At which order in the interaction does each density-matrix bound fail? Maleimide (C₄H₃NO₂), (8e, 8o)

The model geometry is planar C2v, with these bond lengths in Å: C1–O1, C4–O2 1.20; C1–C2, C3–C4 1.49; C1–N, C4–N 1.38; C2–C3 1.33; C2–H1, C3–H2 1.07; N–H3 1.01. Angles: C4–N–C1 112°, O1–C1–N 126°, H1–C2–C1 122°. H is the Coulomb Hamiltonian of 8 electrons in the 8 active orbitals of a ¹A₁ CASSCF/6-31G solution, with 21 inner orbitals (11 a₁, 1 b₁, 9 b₂) kept full. The orbitals listed are the canonical Hartree–Fock orbitals of this H. This finite model is defined by its integrals in double precision, and its lower bounds say nothing about the continuum.

Orbitals (C2v labels; main atomic weights):
1 (a₁): σ(N–H3); N 2p 49%, H3 1s 35%
2 (a₂): π(C–O); O 2p 60%, C1/C4 2p 39%
3 (b₁): π(C–O, C–C); O 2p 48%, C2/C3 2p 23%
4 (b₁): π(C2–C3); C2/C3 2p 72%, O 2p 27%
5 (a₂): mixed π; C2/C3 2p 55%, O 2p 23%
6 (a₂): π*(C–O, C–C); C2/C3 2p 43%, C1/C4 2p 39%
7 (b₁): π*(C–O, C–N); C1/C4 2p 55%, O 2p 23%
8 (a₁): σ*(N–H3); H3 1s 60%, N 2p 23%

The determinant Φ with occupations |22220000⟩ lies at −357.2314 hartree. E is H's lowest singlet eigenvalue, in millihartree (mEh) from there, and −E will be called the correlation energy. Now let F be Φ's Fock operator and H(λ) = F + λ(H − F), with integrals again in double precision. E(λ) is its lowest singlet eigenvalue minus ⟨Φ|H(λ)|Φ⟩. How do the lower bounds on E(λ)/λ² depend on λ?

Energy bounds are rounded outwards (lower ones down, upper ones up). The gaps and percentages that follow come from the printed numbers.

⟨H⟩ is linear in the one- and two-electron density matrices (the moments), so its minimum under conditions that every state obeys is a lower bound, here certified in interval arithmetic. The minimizing moments are called the optimum. With annihilators a, occupations n = a†a and their total N, ⟨B†B⟩ ≥ 0 for any linear combination B of monomials aa (D), a†a† (Q) or a†a (G). For aaa (T1) or a†aa (T2), the three-electron terms cancel in ⟨B†B + BB†⟩ ≥ 0. The moments are spin-invariant, and obey the sum rules ⟨X(N − 8)⟩ = ⟨XS_z⟩ = 0 for X = 1 or a†a.

The orbital energies are −824, −562, −521, −425, 83, 329, 354, 726 mEh. As λ → 0, E/λ² tends to the MP2 energy. In it, moving electrons i,j → a,b gives −c(x² + y² − xy)/Δ, with the repulsion integrals x = (i,a|j,b) and y = (i,b|j,a), the rise Δ in orbital energies, and c = 1, 2 or 4 orderings of the indices. The largest terms are:
1,1 → 8,8: (1,8|1,8) = 190, so −190²/3100 = −11.6
3,4 → 5,6: (3,5|4,6) = −53 and (3,6|4,5) = −51, so −4×(53² + 51² − 53×51)/1358 = −8.0
4,4 → 5,5: (4,5|4,5) = 86, so −86²/1016 = −7.3
2,3 → 5,7: (2,5|3,7) = 51 and (2,7|3,5) = 50, so −4×(51² + 50² − 51×50)/1520 = −6.7
2,3 → 6,7: (2,6|3,7) = 55 and (2,7|3,6) = 47, so −4×(55² + 47² − 55×47)/1766 = −6.0
2,4 → 5,7: (2,5|4,7) = −39 and (2,7|4,5) = −25, so −4×(39² + 25² − 39×25)/1424 = −3.3
2,2 → 5,6: (2,5|2,6) = 47, so −2×47²/1536 = −2.9
From unrounded integrals, all terms add up to −68.41 (uncertified).

Bounds on E/λ², from above by the numerically exact full-CI state Ψ, with each gap as a share of that correlation energy. Pauli caps each spin orbital at one electron, and – was not solved. At λ = 2, the lowest state is no longer one that resembles Φ.
λ | weight of Φ | upper | D+Pauli | DQ | DG | DQG | DQG+T1 | DQG+T1+T2
1/32 | 0.99996 | −69.309 | −79330 (114358%) | −203.6 (194%) | −72.01 (3.9%) | −71.201 (2.7%) | −69.589 (0.40%) | –
1/16 | 0.99982 | −70.236 | −39740 (56481%) | −201.8 (187%) | −72.97 (3.9%) | −72.154 (2.7%) | −70.516 (0.40%) | –
1/8 | 0.9992 | −72.1656 | −19939 (27530%) | −198.5 (175%) | −74.95 (3.9%) | −74.143 (2.7%) | −72.448 (0.39%) | −72.1659 (0.00042%)
1/4 | 0.9966 | −76.3611 | −10031 (13036%) | −193.0 (153%) | −79.29 (3.8%) | −78.48 (2.8%) | −76.660 (0.39%) | −76.3623 (0.0016%)
1/2 | 0.9824 | −86.3864 | −5071 (5770%) | −185.5 (115%) | −89.74 (3.9%) | −88.89 (2.9%) | −86.769 (0.44%) | −86.3925 (0.0071%)
1 | 0.875 | −116.3055 | −2593 (2129%) | −456 (292%) | −121.69 (4.6%) | −120.31 (3.4%) | −117.149 (0.73%) | −116.3617 (0.048%)
2 | 0.005 | −253.124 | −1450 (473%) | −1184 (368%) | −262.68 (3.8%) | −257.23 (1.6%) | −254.220 (0.43%) | −253.402 (0.11%)
−1/2 | 0.9927 | −56.6492 | −6444 (11275%) | −344 (507%) | −59.10 (4.3%) | −58.272 (2.9%) | −56.972 (0.57%) | −56.6526 (0.0060%)
−1 | 0.979 | −48.4037 | −3663 (7468%) | −2190 (4424%) | −50.77 (4.9%) | −49.977 (3.3%) | −48.805 (0.83%) | −48.4182 (0.030%)
seconds at λ = 1 | – | – | 0.05 | 0.06 | 0.1 | 0.1 | 0.3 | 1.8

If a gap in E goes as λᵖ, then doubling λ multiplies the gap in E/λ² by 2ᵖ⁻².
conditions | λ | p
D+Pauli | 1/32 to 1/16 | 2 + log₂(39669.764/79260.691) = 1.0
DQ | 1/32 to 1/16 | 2 + log₂(131.564/134.291) = 2.0
DG | 1/32 to 1/16 | 2 + log₂(2.734/2.701) = 2.0
DQG | 1/32 to 1/16 | 2 + log₂(1.918/1.892) = 2.0
DQG+T1 | 1/32 to 1/16 | 2 + log₂(0.280/0.280) = 2.0
DQG+T1+T2 | 1/2 to 1 | 2 + log₂(0.0562/0.0061) = 5.2
To judge by these couplings: D+Pauli fails already at first order; DQ, DG, DQG and DQG+T1 get the second-order (MP2) term wrong; DQG+T1+T2 has an error that falls much faster than λ².

An eigenvalue is the least value of a condition's mean square over B with coefficients of norm 1. These are uncertified, like the moments below (– if above −10⁻⁵).
λ | 1/8 | 1/4 | 1/2 | 1 | 2 | −1/2 | −1
G at the DQ optimum | −0.0080 | −0.030 | −0.11 | −3.0 | −3.0 | −0.19 | −3.0
T1 at the DQG optimum | −0.00007 | −0.00031 | −0.0016 | −0.0097 | −0.10 | −0.00071 | −0.0022
T2 at the DQG optimum | −0.00012 | −0.00053 | −0.0027 | −0.018 | −0.15 | −0.0013 | −0.0040

At λ = 1/4, the DQ optimum violates G, for example on orbital 1 [σ(N–H3)]. For B = a†₁↑a₁↓, B†B = (1−n₁↑)n₁↓ = n₁↓ − n₁↑n₁↓ has the rounded mean 0.000 in Ψ, but −0.002 in that optimum.

At λ = 1/4, the DQG optimum violates T1, for example on orbitals 2 [π(C–O)], 3 [π(C–O, C–C)], 5 [mixed π], 6 [π*(C–O, C–C)] and 7 [π*(C–O, C–N)]. Take B₁ = a₇↑a₅↑a₃↓ and B₂ = a₆↑a₅↑a₂↓ (braces are anticommutators).
rounded mean of | Ψ | DQG
{B₁†, B₁} = n₃↓n₅↑n₇↑ + (1−n₃↓)(1−n₅↑)(1−n₇↑) = 1 − n₃↓ − n₅↑ − n₇↑ + n₃↓n₅↑ + n₃↓n₇↑ + n₅↑n₇↑ | 0.00029 | 0.00016
{B₂†, B₂} = n₂↓n₅↑n₆↑ + (1−n₂↓)(1−n₅↑)(1−n₆↑) | 0.00038 | 0.00015
{B₁†, B₂} = [n₅↑ + (1−n₅↑)]a†₃↓a†₇↑a₆↑a₂↓ = a†₃↓a†₇↑a₆↑a₂↓ | −0.00028 | −0.00026
In the last column the cross term's size exceeds the Cauchy–Schwarz limit √(0.00016×0.00015) = 0.00015. For B = B₁ + B₂, ⟨B†B + BB†⟩ = 0.00016 + 0.00015 − 2×0.00026 = −0.00021, against 0.00011 in Ψ.

At λ = 1/4, the DQG optimum violates T2, for example on orbitals 5 [mixed π], 6 [π*(C–O, C–C)] and 7 [π*(C–O, C–N)]. Take B₁ = a†₇↓a₆↑a₅↑ and B₂ = a†₆↓a₇↑a₅↑.
rounded mean of | Ψ | DQG
{B₁†, B₁} = n₅↑n₆↑(1−n₇↓) + (1−n₅↑)(1−n₆↑)n₇↓ = n₇↓ + n₅↑n₆↑ − n₅↑n₇↓ − n₆↑n₇↓ | 0.00032 | 0.00017
{B₂†, B₂} = n₅↑(1−n₆↓)n₇↑ + (1−n₅↑)n₆↓(1−n₇↑) | 0.00025 | 0.00007
{B₁†, B₂} = −[n₅↑ + (1−n₅↑)]a†₆↑a†₆↓a₇↓a₇↑ = −a†₆↑a†₆↓a₇↓a₇↑ | −0.00022 | −0.00024
In the last column the cross term's size exceeds the Cauchy–Schwarz limit √(0.00017×0.00007) = 0.00011. For B = B₁ + B₂, ⟨B†B + BB†⟩ = 0.00017 + 0.00007 − 2×0.00024 = −0.00024, against 0.00013 in Ψ.

At λ = 2, the DQ optimum violates G, for example on orbitals 2 [π(C–O)] and 7 [π*(C–O, C–N)]. For B = a†₂↑a₇↓, B†B = (1−n₂↑)n₇↓ = n₇↓ − n₂↑n₇↓ has the mean 0.200 in Ψ, but −0.651 in that optimum.

At λ = −1, the DG optimum violates Q, for example on orbitals 1 [σ(N–H3)], 7 [π*(C–O, C–N)] and 8 [σ*(N–H3)]. Take B₁ = a†₈↑a†₈↓, B₂ = a†₇↑a†₇↓ and B₃ = a†₁↑a†₁↓.
rounded mean of | Ψ | DG
B₁†B₁ = (1−n₈↑)(1−n₈↓) = 1 − n₈↑ − n₈↓ + n₈↑n₈↓ | 0.9975 | 0.9975
B₂†B₂ = (1−n₇↑)(1−n₇↓) = 1 − n₇↑ − n₇↓ + n₇↑n₇↓ | 0.9922 | 0.9931
B₃†B₃ = (1−n₁↑)(1−n₁↓) = 1 − n₁↑ − n₁↓ + n₁↑n₁↓ | 0.0021 | 0.0022
B₁†B₂ = a₈↓a₈↑a†₇↑a†₇↓ = a†₇↑a†₇↓a₈↓a₈↑ | 0.0002 | 0.0018
B₁†B₃ = a₈↓a₈↑a†₁↑a†₁↓ = a†₁↑a†₁↓a₈↓a₈↑ | 0.0461 | 0.0467
B₂†B₃ = a₇↓a₇↑a†₁↑a†₁↓ = a†₁↑a†₁↓a₇↓a₇↑ | 0.0036 | 0.0374
For B = B₁ + B₂ − 18B₃, the last column gives ⟨B†B⟩ = 0.9975 + 0.9931 + 324×0.0022 + 2×0.0018 − 36×0.0467 − 36×0.0374 = −0.3206, against 0.8813 in Ψ.

The DQ gap is 63 times the DG gap with repulsion (λ = 1), and 905 times it with attraction (λ = −1).